Gap of a valence-bond solid of spins 3/2 and 1

An infinite chain repeats the sites A, B, C, D, E, F, of spins 3/2, 1, 1, 1, 1, 3/2. H = Σhᵢ has P(5/2) on AB, P(2) on BC, P(2) on CD, P(2) on DE, P(5/2) on EF and P(2) + P(3) on FA, where P(J) projects two neighbours on total spin J. Bound the bulk gap Δ.

All bounds are rounded outwards (lower ones down, upper ones up). The percentage width comes from the printed bounds, as does the percentage after “at least”, which is rounded down.

The ground state Ω has n = 1, 1, 1, 1, 1, 2 spin-½ singlets on AB, BC, CD, DE, EF, FA, which caps J at 3/2, 1, 1, 1, 3/2, 1, and is unique by the AKLT argument. With x = Sᵢ·Sᵢ₊₁:
AB, EF: J = 1/2, 3/2, 5/2 has x = −5/2, −1, 3/2, so h = (2x + 5)(x + 1)/20
BC, CD, DE: J = 0, 1, 2 has x = −2, −1, 1, so h = (x + 2)(x + 1)/6
FA: J = 0, 1, 2, 3 has x = −15/4, −11/4, −3/4, 9/4, so h = −(4x + 15)(4x + 11)(x − 3)/360

Upper bounds. The single mode ΣuᵢSᵢᶻΩ is orthogonal to Ω. Sᵢᶻ raises a bond's total spin J by at most 1, so the bond costs K|uᵢ − uᵢ₊₁|², with K the product of the top J's probability, the mean squared matrix element and the first penalty. Correlations are ⟨SᵢᶻSⱼᶻ⟩ = (Sᵢ+1)(Sⱼ+1)/3 times −n/(n+2) for each bond between.
bond | J: probability | squared element | K | −n/(n+2)
AB | 1/2: 4/9, 3/2: 5/9 | 3/2 → 5/2: 3/10 | 1/6 | −1/3
BC | 0: 1/3, 1: 2/3 | 1 → 2: 5/18 | 5/27 | −1/3
CD | 0: 1/3, 1: 2/3 | 1 → 2: 5/18 | 5/27 | −1/3
DE | 0: 1/3, 1: 2/3 | 1 → 2: 5/18 | 5/27 | −1/3
EF | 1/2: 4/9, 3/2: 5/9 | 3/2 → 5/2: 3/10 | 1/6 | −1/3
FA | 0: 3/8, 1: 5/8 | 1 → 2: 2/3 | 5/12 | −1/2
For uᵢ = (−1)ⁱ a cell has energy 47/9 and squared norm 4633/291, so Δ ≤ 0.329. Optimizing a plane wave that alters Ω's matrix-product tensors on 1, 2, 3, 4 sites (15, 48, 140, 416 parameters, 0.6 s) gives Δ ≤ 0.323, 0.2981, 0.29720, 0.29712 at a phase per cell of 0. On 3 sites, waves with Sᶻ = 0, 1, 2 give 0.29720, 0.29720, 0.721.

On three sites the penalized spins of the two bonds overlap by 6j symbols. The lowest sectors of h₁ + h₂ with several states in which both bonds can be penalized:
sites | total spin | bond spins | overlaps | least nonzero level
ABC | 3/2 | 5/2 × 2 | [[√5/10]] | 20E² − 40E + 19 = 0, E = (10 − √5)/10
ABC | 5/2 | 5/2 × 2 | [[√30/10]] | 10E² − 20E + 7 = 0, E = (10 − √30)/10
BCD | 1 | 2 × 2 | [[1/6]] | 5/6
BCD | 2 | 2 × 2 | [[1/2]] | 1/2
EFA | 1 | 5/2 × 2 | [[√5/10]] | 20E² − 40E + 19 = 0, E = (10 − √5)/10
EFA | 2 | 5/2 × 2,3 | [[√35/10,√2/10]] | (E − 1)(100E² − 200E + 63) = 0, E = (10 − √37)/10
EFA | 3 | 5/2 × 2,3 | [[2√5/5,√5/5]] | 1
DEF has the same least levels as ABC.
CDE has the same least levels as BCD.
FAB has the same least levels as EFA.
Over all sectors, listed or not, the nonzero levels are at least 0.4522 on ABC and DEF; 1/2 on BCD and CDE; 0.3917 on EFA and FAB. As H² ≥ Σ(hᵢ + hᵢ₊₁)² − Σhᵢ², and h² is at most its largest weight times h, H² ≥ γH holds with γ, set by FA, equal to 0.3917 + 0.3917 − 1, which is not positive.

Lower bounds. Let εₘ be the least nonzero level of m consecutive terms with open ends. Terms more than 1 apart commute, so their products are ≥ 0, and ‖h‖ ≤ 1. Squaring the block and adding its translates, as Knabe did, then gives Δ ≥ (mεₘ − 1)/(m − 1). Gosset and Mozgunov's weights j(m + 1 − j) on the terms give (28/27)(ε₆ − 3/28) at m = 6. More flexibly, a semidefinite program makes Σᵢⱼhᵢhⱼ/(m − |i − j|) − γΣhᵢ/m + Y⊗1 − 1⊗Y ≥ 0 on the block, where Y acts on the excited states of m − 1 terms, within each total spin. Over all translates Y cancels and only distant products are missing, so H² ≥ γH and Δ ≥ γ.
m | largest matrix | εₘ ≥ | its total spin and sites | Knabe | Gosset–Mozgunov | unknowns in Y | γ | seconds
2 | 3 | 0.3917 | 2, EFA | none | none | 7 | fails (≈ −0.11) | 0.05
3 | 8 | 0.3392 | 2, EFAB | 0.0088 | 0.0544 | 56 | 0.237 | 0.2
4 | 21 | 0.3246 | 2, DEFAB | 0.0994 | 0.148 | 428 | 0.2940 | 0.5
5 | 56 | 0.3227 | 2, CDEFAB | 0.153 | 0.196 | 3338 | 0.29658 | 11
6 | 181 | 0.3175 | 2, CDEFABC | 0.181 | 0.218 | – | not run | 0.5

What mattered at m = 4. Each version of that inequality is limited by a worst block state (uncertified), whose products at distance 0, 1, … add up to about the best γ, in units of its energy. With Y = 0 it has 15, 35, 35, 15% of its energy on successive terms (averaged over degenerate states), whereas Y forces equal shares, on average over where the block starts.
version | % of its energy in the leading parts of h | products by distance | γ
Y = 0 | FA(2): 41, AB(5/2): 24, EF(5/2): 24, BC(2): 5, the rest: 6 | 1.000, −0.948, 0.084, 0.001 | 0.136
no products beyond distance 1 | FA(2): 27.1, AB(5/2): 21.3, EF(5/2): 21.3, BC(2): 11.0, the rest: 19.3 | 1.000, −0.891 | 0.108
full | FA(2): 27, AB(5/2): 21, EF(5/2): 21, BC(2): 11, the rest: 20 | 1.000, −0.782, 0.074, 0.002 | 0.2940

So 0.29658 ≤ Δ ≤ 0.29712, a width of 0.18% of the upper bound. The bound from the best explicit u above is too high by at least 10%.